Is Seidl's plan optimal for four electrons with a softened Coulomb repulsion?

On a continuous line, the unit cells from x = 0 to 9 have constant densities ρ = A 0.1, B 0.1, C 0.15, D 0.2, E 0.3, F 0.5, G 0.75, H 0.95, J 0.95. Pairs at distance d repel with w = 1/√(d² + 9). V is the least mean repulsion of any plan, a joint distribution of the 4 positions with density ρ.

Bounds on V are rounded outwards (lower ones down, upper ones up), and percentages come from the printed numbers. Numbers after “at least” are rounded down, and those after “within” up, as is the constant κ.

With ∫xρ = 25.45 and ∫x²ρ ≈ 178.933, the mean d² of a pair is at most (2/3)(178.933 − 647.703/4) ≈ 11.34, which would need a fixed centre of mass. As w is falling and convex in d², V ≥ 1.330.

The running totals of ρ are 0.1, 0.2, 0.35, 0.55, 0.85, 1.35, 2.1, 3.05, 4. Seidl's plan puts particles where they reach t, t + 1, t + 2 and t + 3, for t uniform in (0, 1), moving linearly through
t | positions | repulsion, at the unrounded positions
0 | 0, 5.3, 6.87, 7.95 | 1.274
0.05 | 0.5, 5.4, 6.93, 8 | 1.302
0.1 | 1, 5.5, 7, 8.05 | 1.331
0.2 | 2, 5.7, 7.11, 8.16 | 1.399
0.35 | 3, 6, 7.26, 8.32 | 1.477
0.55 | 4, 6.27, 7.47, 8.53 | 1.558
0.85 | 5, 6.67, 7.79, 8.84 | 1.637
1 | 5.3, 6.87, 7.95, 9 | 1.655
Integrating over t gives V ≤ 1.511532. The plan would be optimal if w were convex in d, but w is concave below d ≈ 2.12. The tangent at d = 3.82 stays under w down to 0, and using it on that stretch makes w convex and gives V ≥ 1.463422. The two differ because neighbours come within 1.06.

A plan on cell centres becomes a continuous one, with the same distances, when all particles slide together across their cells. This one gives V ≤ 1.5164:
probability | cells | d | repulsion, rounded
0.05 | AFHH | 5, 7, 7, 2, 2, 0 | 0.1715 + 0.1313 + 0.1313 + 0.2774 + 0.2774 + 0.3333 = 1.3222
0.05 | AFHJ | 5, 7, 8, 2, 3, 1 | 0.1715 + 0.1313 + 0.1170 + 0.2774 + 0.2357 + 0.3162 = 1.2491
0.1 | BFHJ | 4, 6, 7, 2, 3, 1 | 0.2000 + 0.1491 + 0.1313 + 0.2774 + 0.2357 + 0.3162 = 1.3097
0.1 | CGGJ | 4, 4, 6, 0, 2, 2 | 0.2000 + 0.2000 + 0.1491 + 0.3333 + 0.2774 + 0.2774 = 1.4372
0.05 | CGHJ | 4, 5, 6, 1, 2, 1 | 0.2000 + 0.1715 + 0.1491 + 0.3162 + 0.2774 + 0.3162 = 1.4304
0.2 | DGHJ | 3, 4, 5, 1, 2, 1 | 0.2357 + 0.2000 + 0.1715 + 0.3162 + 0.2774 + 0.3162 = 1.5170
0.3 | EGHJ | 2, 3, 4, 1, 2, 1 | 0.2774 + 0.2357 + 0.2000 + 0.3162 + 0.2774 + 0.3162 = 1.6229
0.15 | FFHJ | 0, 2, 3, 2, 3, 1 | 0.3333 + 0.2774 + 0.2357 + 0.2774 + 0.2357 + 0.3162 = 1.6757

For a lower bound, take any plan and round each coordinate up or down at random, independently and without bias, to a mesh of spacing h. That adds a variance of h²/6 on average, so if w″ ≤ κ the repulsion rises by at most κh²/6 for each pair, or κh² in all. Here w″ peaks at d² = 13.5, and κ = 0.0075 suffices. Whatever the plan, each cell's weight goes equally to its ends, giving node occupations m. So for any potential u on the nodes, the rounded plan costs at least the mesh bound, Σmu + min(repulsion − Σu), minimized over all their configurations. For h = 1, with an optimal u rounded:
x = 0, 1, 2, 3, 4, 5, 6, 7, 8, 9: m = 0.05, 0.1, 0.125, 0.175, 0.25, 0.4, 0.625, 0.85, 0.95, 0.475; u = 0, 0.0545, 0.1197, 0.2015, 0.2986, 0.4104, 0.4766, 0.4965, 0.4545, 0.3597
Rounded down, Σmu is 1.61701 and the minimum is −0.12042, with particles at 1, 6, 7 and 8.

Finer meshes, with upper bounds from sliding plans across cells of side h (the best of which stands for V in gap/V), give
h | nodes | mesh bound | κh², rounded up | V ≥ | V ≤ | gap/V | time
1 | 10 | 1.4965 | 0.0075 | 1.4890 | 1.5164 | 1.8% | 0.02 s
1/2 | 19 | 1.5041 | 0.0019 | 1.5022 | 1.5091 | 0.46% | 0.03 s
1/4 | 37 | 1.50587 | 0.00047 | 1.50540 | 1.50714 | 0.12% | 0.1 s
1/8 | 73 | 1.50640 | 0.00012 | 1.50628 | 1.50672 | 0.029% | 1 s
1/16 | 145 | 1.506530 | 0.000030 | 1.506500 | 1.506612 | 0.0074% | 11 s

In the finest mesh plan, particles can coincide, and the centre of mass has variance 0.21, against 0.40 in Seidl's. A particle's mean distance to its nearest neighbour, by its cell, is (uncertified)
cell | A | B | C | D | E | F | G | H | J
Seidl's plan | 4.90 | 4.10 | 3.35 | 2.63 | 1.97 | 1.48 | 1.16 | 1.05 | 1.05
mesh plan | 5.18 | 4.41 | 3.68 | 3.06 | 1.97 | 0.90 | 0.70 | 0.59 | 1.06

The best of these bounds are 1.506500 ≤ V ≤ 1.506612, so Seidl's plan is too high by at least 0.32%. Changing the range in w = 1/√(d² + s), and taking the better of the mesh h = 1/8 and the bounds from Seidl's plan:
s | V ≥ | V ≤ | Seidl's plan | which is
1 | 2.5402 | 2.5432 | 2.5432 | within 0.12%, but not proved optimal
4 | 1.91741 | 1.91851 | 1.92019 | too high by at least 0.087%
25 | 1.03859 | 1.03875 | 1.04326 | too high by at least 0.43%
81 | 0.62950 | 0.62954 | 0.63152 | too high by at least 0.31%